Is there a gap in a four-state chain with the moves 03 ↔ 12 and 22 ↔ 31?

Each site of an infinite chain has the states |0⟩, |1⟩, |2⟩, |3⟩, and H = Σhᵢ, where hᵢ acts on 2 consecutive sites as P₁ + P₂ + P₃, with orthogonal projectors on
P₁: 3|03⟩ + |12⟩
P₂: |22⟩ − |31⟩
P₃: |23⟩
Bound Δ, the infimum of the positive spectrum over all finite defects and domain walls between zero-energy states.

All bounds are rounded outwards (lower ones down, upper ones up). The percentage width comes from the printed bounds.

The moves conserve the count N(1) + 2N(2) + 3N(3). Up to period 3, the repeating patterns on which no term acts are 0, 1, 3, 01, 02, 001, 002, 011, 013, 021 and 132.

Upper bounds. H maps a finite defect in such patterns only to other shapes and positions of it, and any positive level among these is at least Δ. A search of thousands of defects for low levels gave these examples:
- …333 1 333… and …333 22 333… form a closed class, which stays in place. On it 2H = [[1,−1], [−1,3]]. Here the lowest level is (2 − √2)/2 ≤ 0.2929.
- …000 22 333…, …000 31 333… and …000 121 333… form a closed class, which stays in place. On it 10H = [[15,−5,0], [−5,14,3], [0,3,1]]. Here the lowest level is (10 − √95)/10 ≤ 0.02533.
- …000 23 111… belongs to a closed class of 8 shapes, which stays in place. Here the lowest level is at most 0.013519.

On 3 sites, h₁+h₂ splits the strings on which it acts into connected classes:
003 012 (and 6 more with this spectrum): [[9,3], [3,1]]/10, eigenvalues 0, 1
022 031 121: [[5,−5,0], [−5,14,3], [0,3,1]]/10, characteristic polynomial x(20x² − 40x + 11), eigenvalues 0, (10 − 3√5)/10, (10 + 3√5)/10
023 (and 4 more with this spectrum): 1
032 122 131: [[9,3,0], [3,6,−5], [0,−5,5]]/10, characteristic polynomial x(20x² − 40x + 19), eigenvalues 0, (10 − √5)/10, (10 + √5)/10
033 123: [[9,3], [3,11]]/10, characteristic polynomial 10x² − 20x + 9, eigenvalues (10 − √10)/10, (10 + √10)/10
222 231 303 312: [[10,−5,0,−5], [−5,15,0,0], [0,0,9,3], [−5,0,3,6]]/10, characteristic polynomial 40x⁴ − 160x³ + 208x² − 96x + 9, eigenvalues 0.124, 0.820, 1.18, 1.88
223 313: [[3,−1], [−1,1]]/2, characteristic polynomial 2x² − 4x + 1, eigenvalues (2 − √2)/2, (2 + √2)/2

Lower bounds. Let εₘ be the least nonzero level of m consecutive terms with open ends. Terms more than 1 apart commute, so their products are ≥ 0, and ‖h‖ ≤ 1. Squaring the block and adding its translates, as Knabe did, then gives Δ ≥ (mεₘ − 1)/(m − 1), which no length below makes positive. More flexibly, a semidefinite program makes Σᵢⱼhᵢhⱼ/(m − |i − j|) − γΣhᵢ/m + Y⊗1 − 1⊗Y ≥ 0 on the block, where Y acts on the excited states of m − 1 terms, within each class of strings that they connect. Over all translates Y cancels and only distant products are missing, so H² ≥ γH and Δ ≥ γ.
m | largest matrix | εₘ ≥ | in the class of | unknowns in Y | γ | seconds
2 | 4 | 0.1239 | 222 | 3 | fails (≈ −0.63) | 0.02
3 | 7 | 0.0149 | 0222 | 34 | fails (≈ −0.023) | 0.06
4 | 13 | 0.0135 | 02221 | 242 | 0.00351 | 1
5 | 24 | 0.0135 | 002221 | 1465 | 0.013473 | 6

What mattered at m = 5. Each version of that inequality is limited by a worst block state (uncertified), whose products at distance 0, 1, … add up to about the best γ, in units of its energy. With Y = 0 it has 3, 12, 25, 38, 22% of its energy on successive terms (averaged over degenerate states), whereas Y forces equal shares.
version | % of its energy in the leading parts of h | products by distance | γ
Y = 0 | P₂: 68, P₃: 18, P₁: 14 | 1.000, −1.238, 0.009, ≈0, ≈0 | none
no products beyond distance 1 | P₂: 54, P₃: 27, P₁: 19 | 1.000, −1.008 | none
full | P₂: 67, P₃: 18, P₁: 15 | 1.0000, −0.9966, 0.0091, 0.0010, ≈0 | 0.013473

So 0.013473 ≤ Δ ≤ 0.013519, a width of 0.34% of the upper bound.